Envelope bounds from Coulomb and oscillator tangents

(a) A particle in three dimensions has H = −∇² + V with V = r² + ln(r² + 2)/2 (ħ²/2m = 1). E(n, ℓ) is the level with n radial nodes and angular momentum ℓ. Enclose E(1, 0), E(1, 2) and E(1, 5).
(b) As in (a), with V = 4r² + ln(r² + 2)/2.
(c) As in (a), with V = 8r² + ln(r² + 2)/2.

Bounds are rounded outwards (lower ones down, upper ones up). Percentage gaps come from the rounded numbers as printed.

(a) Here V′ = 2r + r/(r² + 2), and
  (r²V′)′ = r²(r² + 6)/(r² + 2)² + 6r² ≥ 0
  (V′/r)′ = −2r/(r² + 2)² ≤ 0
So V is convex in −1/r and concave in r². It lies above each tangent A − Z/r, with levels A − Z²/(2n + 2ℓ + 2)², and below each tangent B + ω²r², with levels B + ω(4n + 2ℓ + 3).

E(1, 0). The best Coulomb contact solves r³V′ = 8, near r = 1.37. At r = 4/3, Z = r²V′ = 2464/459 and A = V + rV′ = 296/51 + ln(34/9)/2, so E ≥ 296/51 + ln(34/9)/2 − (616/459)² > 4.6. For the oscillator r³V′ = 49/2 near 1.83. At r = 2, ω² = V′/(2r) = 13/12 and B = V − rV′/2 = (1/2) ln 6 − 1/3, so E ≤ (1/2) ln 6 − 1/3 + 7√(13/12) < 7.9.

E(1, 2). The best Coulomb contact solves r³V′ = 32, near r = 1.96. At r = 2, Z = r²V′ = 52/3 and A = V + rV′ = 38/3 + (1/2) ln 6, so E ≥ 38/3 + (1/2) ln 6 − (13/6)² > 8.8. For the oscillator r³V′ = 121/2 near 2.31. At r = 5/2, ω² = V′/(2r) = 35/33 and B = V − rV′/2 = ln(33/4)/2 − 25/66, so E ≤ ln(33/4)/2 − 25/66 + 11√(35/33) < 12.1.

E(1, 5). The best Coulomb contact solves r³V′ = 98, near r = 2.61. At r = 5/2, Z = r²V′ = 4375/132 and A = V + rV′ = 2575/132 + ln(33/4)/2, so E ≥ 2575/132 + ln(33/4)/2 − (625/264)² > 14.9. For the oscillator r³V′ = 289/2 near 2.88. At r = 3, ω² = V′/(2r) = 23/22 and B = V − rV′/2 = (1/2) ln 11 − 9/22, so E ≤ (1/2) ln 11 − 9/22 + 17√(23/22) < 18.2.

The bounds, and their gap as a share of the state's kinetic energy, are
level | lower | upper | numerical (uncertified) | kinetic energy (uncertified) | gap
E(1, 0) | 4.6 | 7.9 | 7.79 | 3.63 | 91%
E(1, 2) | 8.8 | 12.1 | 11.94 | 5.66 | 58%
E(1, 5) | 14.9 | 18.2 | 18.12 | 8.69 | 38%

(b) Here V′ = 8r + r/(r² + 2), and
  (r²V′)′ = r²(r² + 6)/(r² + 2)² + 24r² ≥ 0
  (V′/r)′ = −2r/(r² + 2)² ≤ 0
So V is convex in −1/r and concave in r².

E(1, 0). The best Coulomb contact solves r³V′ = 8, near r = 0.990. At r = 1, Z = r²V′ = 25/3 and A = V + rV′ = 37/3 + (1/2) ln 3, so E ≥ 37/3 + (1/2) ln 3 − (25/12)² > 8.5. For the oscillator r³V′ = 49/2 near 1.31. At r = 4/3, ω² = V′/(2r) = 281/68 and B = V − rV′/2 = ln(34/9)/2 − 4/17, so E ≤ ln(34/9)/2 − 4/17 + 7√(281/68) < 14.7.

E(1, 2). The best Coulomb contact solves r³V′ = 32, near r = 1.40. At r = 4/3, Z = r²V′ = 8992/459 and A = V + rV′ = 1112/51 + ln(34/9)/2, so E ≥ 1112/51 + ln(34/9)/2 − (1124/459)² > 16.4. For the oscillator r³V′ = 121/2 near 1.65. At r = 5/3, ω² = V′/(2r) = 353/86 and B = V − rV′/2 = ln(43/9)/2 − 25/86, so E ≤ ln(43/9)/2 − 25/86 + 11√(353/86) < 22.8.

E(1, 5). The best Coulomb contact solves r³V′ = 98, near r = 1.86. At r = 9/5, Z = r²V′ = 782217/16375 and A = V + rV′ = 129357/3275 + ln(131/25)/2, so E ≥ 129357/3275 + ln(131/25)/2 − (782217/229250)² > 28.6. For the oscillator r³V′ = 289/2 near 2.05. At r = 2, ω² = V′/(2r) = 49/12 and B = V − rV′/2 = (1/2) ln 6 − 1/3, so E ≤ (1/2) ln 6 − 1/3 + 17√(49/12) < 35.0.

The bounds, and their gap as a share of the state's kinetic energy, are
level | lower | upper | numerical (uncertified) | kinetic energy (uncertified) | gap
E(1, 0) | 8.5 | 14.7 | 14.63 | 7.10 | 87%
E(1, 2) | 16.4 | 22.8 | 22.74 | 11.1 | 58%
E(1, 5) | 28.6 | 35.0 | 34.88 | 17.2 | 37%

(c) Here V′ = 16r + r/(r² + 2), and
  (r²V′)′ = r²(r² + 6)/(r² + 2)² + 48r² ≥ 0
  (V′/r)′ = −2r/(r² + 2)² ≤ 0
So V is convex in −1/r and concave in r².

E(1, 0). The best Coulomb contact solves r³V′ = 8, near r = 0.836. At r = 4/5, Z = r²V′ = 34592/4125 and A = V + rV′ = 12872/825 + ln(66/25)/2, so E ≥ 12872/825 + ln(66/25)/2 − (8648/4125)² > 11.6. For the oscillator r³V′ = 49/2 near 1.11. At r = 6/5, ω² = V′/(2r) = 1401/172 and B = V − rV′/2 = ln(86/25)/2 − 9/43, so E ≤ ln(86/25)/2 − 9/43 + 7√(1401/172) < 20.4.

E(1, 2). The best Coulomb contact solves r³V′ = 32, near r = 1.18. At r = 5/4, Z = r²V′ = 3625/114 and A = V + rV′ = 4325/114 + ln(57/16)/2, so E ≥ 4325/114 + ln(57/16)/2 − (3625/912)² > 22.7. For the oscillator r³V′ = 121/2 near 1.39. At r = 3/2, ω² = V′/(2r) = 138/17 and B = V − rV′/2 = ln(17/4)/2 − 9/34, so E ≤ ln(17/4)/2 − 9/34 + 11√(138/17) < 31.8.

E(1, 5). The best Coulomb contact solves r³V′ = 98, near r = 1.57. At r = 3/2, Z = r²V′ = 1863/34 and A = V + rV′ = 927/17 + ln(17/4)/2, so E ≥ 927/17 + ln(17/4)/2 − (1863/476)² > 39.9. For the oscillator r³V′ = 289/2 near 1.73. At r = 5/3, ω² = V′/(2r) = 697/86 and B = V − rV′/2 = ln(43/9)/2 − 25/86, so E ≤ ln(43/9)/2 − 25/86 + 17√(697/86) < 48.9.

The bounds, and their gap as a share of the state's kinetic energy, are
level | lower | upper | numerical (uncertified) | kinetic energy (uncertified) | gap
E(1, 0) | 11.6 | 20.4 | 20.37 | 9.98 | 88%
E(1, 2) | 22.7 | 31.8 | 31.77 | 15.7 | 58%
E(1, 5) | 39.9 | 48.9 | 48.86 | 24.2 | 37%